Moment hierarchy for the spin-1/2 Heisenberg model on the simplex-decorated martini lattice, J = (1, 1, 1, 1, 1)

Spins 1/2 sit on the infinite martini lattice with every site replaced by a fully connected group of sites, one for each of its bonds. Its 2D cell has twelve sites (A1 to A3, B1 to B6, C1 to C3), and C2(0,−1) is C2 shifted by (0,−1) cells. Each cell's 18 bonds form five symmetry classes:
class 1, J₁ = 1: A1–B1, A1–B3, A2–B2, A2–B4, A3–B5, A3–B6 (making three-site paths)
class 2, J₂ = 1: B1–B3, B2–B4, B5–B6 (making dimers)
class 3, J₃ = 1: C1–C2, C1–C3, C2–C3 (making triangles)
class 4, J₄ = 1: B1–B2, B3–B5, B4–B6 (making dimers)
class 5, J₅ = 1: A1–C2(0,−1), A2–C1, A3–C3(−1,0) (making dimers)
H = Σ J Sᵢ·Sⱼ counts each bond once, with ħ = 1. Bound the ground-state energy per site, e.

Bounds and proved ranges are rounded outwards (lower ends down, upper ends up), and a tiny safety margin can shift even round values. Gaps and percentages come from the printed numbers.

Let c₁, c₂, c₃, c₄, c₅ be the means of ⟨S·S⟩ over each class. Then e = 0.5 c₁ + 0.25 c₂ + 0.25 c₃ + 0.25 c₄ + 0.25 c₅. Squares give a first bound. Their four-spin terms cancel by S×S = iS, and an unbonded pair is given its extreme S·S.
Let S be A1's spin, and L₁ the sum over B1, B3 and L₅ the spin of C2(0,−1). For U = −2S − 0.4 L₁ − 0.5 L₅ + iS×(0.9 L₁ + L₅) and V = 1 + S·(0.9 L₁ + L₅),
  0 ≤ U†·U + V² = 4 + 5.47 S·L₁ + 6S·L₅ + 0.7675 L₁² + 1.75 L₁·L₅ + L₅².
On average S·L₁ = 2c₁, S·L₅ = c₅, L₁² = 1.5 + 2c₂, L₁·L₅ ≤ 0.5 and L₅² = 0.75, so 10.94 c₁ + 1.535 c₂ + 6c₅ ≥ −6.77625.
Let S be B1's spin, and L₁ the spin of A1, L₂ the spin of B3 and L₄ the spin of B2. For U = −2.1 S − 0.4 L₁ − 0.4 L₂ − 0.5 L₄ + iS×(0.9 L₁ + 0.9 L₂ + L₄) and V = 1 + S·(0.9 L₁ + 0.9 L₂ + L₄),
  0 ≤ U†·U + V² = 4.3075 + 5.73 S·L₁ + 5.73 S·L₂ + 6.3 S·L₄ + 0.7675 L₁² + 1.535 L₁·L₂ + 1.75 L₁·L₄ + 0.7675 L₂² + 1.75 L₂·L₄ + L₄².
On average S·L₁ = c₁, S·L₂ = c₂, S·L₄ = c₄, L₁² = 0.75, L₁·L₂ = c₁, L₁·L₄ ≤ 0.25, L₂² = 0.75, L₂·L₄ ≤ 0.25 and L₄² = 0.75, so 7.265 c₁ + 5.73 c₂ + 6.3 c₄ ≥ −7.08375.
Let S be C1's spin, and L₃ the sum over C2, C3 and L₅ the spin of A2. For U = −2S − 0.4 L₃ − 0.5 L₅ + iS×(0.8 L₃ + L₅) and V = 1 + S·(0.8 L₃ + L₅),
  0 ≤ U†·U + V² = 4 + 5.12 S·L₃ + 6S·L₅ + 0.64 L₃² + 1.6 L₃·L₅ + L₅².
On average S·L₃ = 2c₃, S·L₅ = c₅, L₃² = 1.5 + 2c₃, L₃·L₅ ≤ 0.5 and L₅² = 0.75, so 11.52 c₃ + 6c₅ ≥ −6.51.
Multiplying by 0.01997, 0.03876 and 0.0217 and adding gives e ≥ −0.55116 + R, with the remainder R = −0.00007 c₁ − 0.00275 c₂ + 0.00002 c₃ + 0.00582 c₄ − 0.00002 c₅ (rounded away from zero). Since c₁ ≤ 1/4, c₂ ≤ 1/4, c₃ ≥ −3/4, c₄ ≥ −3/4 and c₅ ≤ 1/4, R ≥ −0.00509. So e ≥ −0.5563.

Any state bounds e from above. These repeat a unit along the given cell vectors, perhaps with commuting or disjoint gates on top, so that interval arithmetic can evaluate them on the infinite lattice.
optimized unit | repeated by | e ≤
twelve unentangled spins | (1,0) (0,1) | −0.25 + 10⁻⁶
twelve spins with 18 commuting gates exp(−iθSᶻSᶻ), one a bond, in local axes | (1,0) (0,1) | −0.4007
one 12-site cluster | (1,0) (0,1) | −0.4206
one 12-site cluster joined by two 4-site gates | (1,0) (0,1) | −0.4514

The matrix ⟨P†Q⟩ over any list of operators is positive semidefinite in every state. A ground state averaged over symmetries keeps its energy, so entries can be equated under translations and 6 point operations, and many vanish or coincide by spin symmetries and time reversal. Optimizing over the remaining entries, or moments, is a semidefinite program, whose dual certificate is verified in interval arithmetic. Lists are centred on A1, B1 and C1, with 1 included, and reach is the sum of an operator's sites' distances from the centre, in bonds. For example, with A1, B1, C2(0,−1) as sites 0 to 2, the matrix's real part, summed over components, includes
P \ Q | S₀ | S₁ | S₂ | iS₀×S₁ | iS₀×S₂
S₀ | 3/4 | c₁ | c₅ | −c₁ | −c₅
S₁ | c₁ | 3/4 | ⟨S₁·S₂⟩ | c₁ | 0
S₂ | c₅ | ⟨S₁·S₂⟩ | 3/4 | 0 | c₅
iS₀×S₁ | −c₁ | c₁ | 0 | 3/8 − (1/2)c₁ | (1/2)⟨S₁·S₂⟩
iS₀×S₂ | −c₅ | 0 | c₅ | (1/2)⟨S₁·S₂⟩ | 3/8 − (1/2)c₅

rung | operators added (how many at each centre) | moments | e ≥ | relative gap to −0.4514 | uncertified c₁, c₂, c₃, c₄, c₅ | seconds
1 | Sᵢ to reach 1 (4+4+4) | 9 | −0.7501 | 66% | −0.38, −0.38, −0.38, −0.75, −0.75 | <0.1
2 | Sᵢ to reach 6 (40+36+40) | 161 | −0.7501 | 66% | −0.37, −0.38, −0.38, −0.75, −0.75 | <0.1
3 | Sᵢ·Sⱼ on bonds to reach 7 (24+22+25) | 270 | −0.5822 | 29% | −0.25, −0.25, −0.25, −0.66, −0.66 | 0.2
4 | Sᵢ×Sⱼ on bonds to reach 8 (26+23+28) | 513 | −0.4873 | 8.0% | −0.23, −0.26, −0.24, −0.49, −0.50 | 0.5
5 | rank-2 SᵢSⱼ on bonds to reach 7 (24+22+25) | 513 | −0.4873 | 8.0% | −0.23, −0.26, −0.24, −0.49, −0.50 | 0.5
6 | products of spins two steps apart to reach 3 (24+24+24) | 877 | −0.4841 | 7.2% | −0.20, −0.23, −0.21, −0.54, −0.55 | 1
7 | three-spin products to reach 3 (28+28+28) | 1372 | −0.4727 | 4.7% | −0.18, −0.21, −0.19, −0.57, −0.58 | 2
8 | Sᵢ to reach 7 (52+52+52); Sᵢ·Sⱼ on bonds to reach 9 (34+31+38); Sᵢ×Sⱼ on bonds to reach 12 (54+46+54); rank-2 SᵢSⱼ on bonds to reach 9 (34+31+38); products of spins two steps apart to reach 7 (84+78+90); three-spin products to reach 6 (64+64+64) | 4493 | −0.4706 | 4.3% | −0.17, −0.21, −0.18, −0.57, −0.58 | 29
Rank 2 is the symmetric traceless part of the tensor product, and pairs two steps apart get all three products. Three-spin products live on connected triples, as Sᵢ(Sⱼ·Sₖ) and Sᵢ·(Sⱼ×Sₖ). The levels of a two-arm star require c₁ + c₅ ≥ −1, but rungs 1 and 2 have −1.13 and −1.12. Rung 3 has −0.91.

Starting from rung 7's −0.4727, each group of operators is either dropped or extended by one shell, and the extensions' gains were used to choose rung 8:
operators | e ≥ if dropped | next reach (how many) | moments | e ≥ if extended
Sᵢ | −0.4760 | 7 (52+52+52) | 1659 | −0.4726
Sᵢ·Sⱼ on bonds | −0.4728 | 8 (26+23+28) | 1400 | −0.4727
Sᵢ×Sⱼ on bonds | −0.4764 | 9 (34+31+38) | 1588 | −0.4722
rank-2 SᵢSⱼ on bonds | −0.4727 | 8 (26+23+28) | 1400 | −0.4727
products of spins two steps apart | −0.4729 | 4 (42+45+42) | 1589 | −0.4724
three-spin products | −0.4841 | 4 (36+36+36) | 1552 | −0.4725
Dropping three-spin products costs most, 0.0114 or 54% of that rung's gap. Of the extensions that were run, that of Sᵢ×Sⱼ on bonds gains most, 0.0005 or 2.3% of that rung's gap. Adding Sᵢ·Sⱼ on bonds gained 0.1679 at first, but only 0.0001 of that is lost by dropping them now.

Rung 8 raises the −0.5563 worked out above to −0.4706, with a separate certificate that isn't printed. So −0.4706 ≤ e ≤ −0.4514, which is 0.2014 to 0.2206 below the unentangled state's −0.25. Diagonalizing 12 sites with periods (1,0) (0,1) gives an uncertified −0.4751, which the lower bound rules out for the infinite lattice. Minimizing and maximizing a mean under rung 7 and e ≤ −0.4514 bounds it too.
symmetry-averaged mean | rung 8, uncertified | best trial state | proved range
c₁ | −0.168 | −0.130 | −0.344 to −0.022
c₂ | −0.215 | −0.248 | −0.566 to 0.083
c₃ | −0.179 | −0.094 | not run
c₄ | −0.568 | −0.573 | not run
c₅ | −0.584 | −0.632 | −0.727 to −0.358
S·S on A1–C1(0,−1) (2 steps) | 0.107 | not run | −0.010 to 0.141
S·S on A1–B2 (2 steps) | 0.102 | not run | −0.051 to 0.199
S·S on A1–A2(0,−1) (3 steps) | −0.120 | not run | −0.236 to 0.164
S·S on A1–B4 (3 steps) | 0.009 | not run | not run
S·S on A1–B4(0,−1) (4 steps) | 0.033 | not run | not run

At other values of the spin S, rung 7 and a state with commuting gates, its repeating unit and angles chosen afresh for each row, give these bounds, beside the rung's uncertified means, all divided by S²:
S | e/S² ≥ | e/S² ≤ | relative gap | c₁ | c₂ | c₃ | c₄ | c₅ | S·S on A1–C1(0,−1)
1 | −1.4652 | −1.2595 | 16% | −0.70 | −0.73 | −0.71 | −1.51 | −1.51 | 0.45
3/2 | −1.3064 | −1.1691 | 12% | −0.64 | −0.65 | −0.64 | −1.33 | −1.32 | 0.46
2 | −1.2276 | −1.1253 | 9.1% | −0.60 | −0.62 | −0.61 | −1.24 | −1.24 | 0.47
5/2 | −1.1808 | −1.0995 | 7.4% | −0.58 | −0.59 | −0.59 | −1.19 | −1.19 | 0.48
3 | −1.1498 | −1.0825 | 6.2% | −0.57 | −0.58 | −0.57 | −1.16 | −1.15 | 0.48